One electron on the bare nuclei of butadiene

The 10 nuclei of C₄H₆ are fixed by this idealized Z-matrix, in bohr and degrees:
C1
C2 C1 2.55
C3 C2 2.7 C1 123
C4 C3 2.55 C2 123 C1 180
H5 C1 2.05 C2 120 C3 180
H6 C1 2.05 C2 122 C3 0
H7 C2 2.05 C1 119 H5 0
H8 C3 2.05 C2 118 C1 0
H9 C4 2.05 C3 122 C2 0
H10 C4 2.05 C3 120 C2 180
One nonrelativistic electron in ℝ³ has H = −½Δ − Σ Zᵢ/rᵢ in atomic units. We enclose the deepest levels of this ion, C₄H₆²⁹⁺.

Bounds are rounded outwards (lower ones down, upper ones up). Percentages come from the printed numbers.

Near a nucleus Z, the other 9 attract by Φ + U₁ + U₂ + …, where the multipole Uₗ has the angular mean square (Mₗrˡ)²/(2l+1), so M₁ is the field. Its 1s level should be near e = −Z²/2 − Φ. Distances are shown rounded, but all sums use them unrounded.
C1 and C4: Φ = 6/2.55 + 6/4.61 + 6/6.95 + 2×1/2.05 + 1/3.97 + 1/5.06 + 1/7.67 + 1/8.60 ≈ 6.188, so e ≈ −24.188. The fields at C1, 0.92 from C2, 0.28 from C3, 0.24 from H5, 0.24 from H6 and 5 more, combine to M₁ = 1.16; M₂ = 0.443 and M₃ = 0.213.
C2 and C3: Φ = 6/2.55 + 6/2.7 + 6/4.61 + 1/3.99 + 1/4.03 + 1/2.05 + 1/4.09 + 1/5.13 + 1/6.46 ≈ 7.456, so e ≈ −25.456. The fields at C2, 0.92 from C1, 0.82 from C3, 0.28 from C4, 0.24 from H7 and 5 more, combine to M₁ = 0.716; M₂ = 0.532 and M₃ = 0.251.

Cutting space into disjoint balls and their exterior, with Neumann conditions, lowers every level. For a nucleus alone in a ball of radius d, the slopes of hydrogen's regular s and p solutions at Zd give floors, in units of Z²: C (d = 0.9) has its first two levels above −0.504×36 and −0.183×36; H (d = 0.6) has no level under −2.557. In C2's ball the others attract by at most Σ Z/(distance − 0.9) ≈ 6/1.65 + 6/1.8 + 6/3.71 + 1/3.09 + 1/3.13 + 1/1.15 + 1/3.19 + 1/4.23 + 1/5.56, which rounds up to 10.9. The exterior's potential is harmonic, so it is lowest on some ball's surface. For each ball, here are that attraction, the floors under its first two levels, and the floor under the potential on its surface.
ball | others | first | second | surface
C1, C4 | 8.9 | −27.1 | −15.5 | −15.6
C2, C3 | 10.9 | −29.1 | −17.5 | −17.6
H7 (the worst H) | 10.1 | −12.7 | – | −11.8
So at most 4 levels lie under ρ = −17.6, set by C2's surface, and the ground energy is at least −29.1, against −450 for the united atom.

With that count, Temple's lower bound lies about σ²/(−17.6 − e) under the energy of a trial function with variance σ². A plain 1s has σ² ≈ M₁²/Z² + 9M₂²/2Z⁴ + 45M₃²/Z⁶. The factor 1 + Σ Uₗ(1/(lZ²) + r/((l+1)Z)), over l ≤ L, cancels those multipoles and gains about 9M₁²/4Z⁴ + 15M₂²/2Z⁶ + 525M₃²/8Z⁸.
C1 and C4: σ² ≈ 1.16²/36 + 0.443²/288 + 0.213²/1037 ≈ 0.038, and with every remainder bounded it is at most 0.039, costing 0.039/6.59 = 0.0059. Polarizing gains 0.0023 + 3.2×10⁻⁵ + 1.8×10⁻⁶, and leaves σ² ≤ 0.0011, 0.00014, 7.1×10⁻⁵ for L = 1, 2, 3.
C2 and C3: σ² ≈ 0.716²/36 + 0.532²/288 + 0.251²/1037 ≈ 0.015, and with every remainder bounded it is at most 0.016, costing 0.016/7.86 = 0.0020. Polarizing gains 0.00089 + 4.5×10⁻⁵ + 2.5×10⁻⁶, and leaves σ² ≤ 0.0012, 9.6×10⁻⁵, 1.7×10⁻⁵ for L = 1, 2, 3.

Lehmann's method treats the 4 functions together: if (H−λ)(H−ρ) is negative on the span of m of them, m levels lie between λ and ρ. Terms between sites are bounded by Cauchy–Schwarz. This and Ritz's upper bounds take 0.4 s of interval arithmetic. The table has each level's enclosure without polarization, its widths before rounding as L grows, and the best enclosure.
level | near | L=0 | widths at L=1, 2, 3 | best | width/Φ
1 | C2/C3 | [−25.4588, −25.4561] | 0.0008, 0.0007, 0.0007 | [−25.4578, −25.4571] | 0.009%
2 | C2/C3 | [−25.4582, −25.4555] | 0.0008, 0.0007, 0.0007 | [−25.4572, −25.4564] | 0.01%
3 | C1/C4 | [−24.1940, −24.1880] | 0.0002, 2×10⁻⁵, 1×10⁻⁵ | [−24.19047, −24.19045] | 0.0003%
4 | C1/C4 | [−24.1940, −24.1880] | 0.0002, 2×10⁻⁵, 1×10⁻⁵ | [−24.19047, −24.19045] | 0.0003%

C2 and C3, 2.7 apart, have an element of H − e of at most 0.0007 between their functions, which limits the widths more than σ² does. Levels 1 and 2 aren't resolved, and differ by at most 0.0014. The C levels spread over at least 1.26, from C2/C3 up to C1/C4. The balls' −29.1 was 14% too low.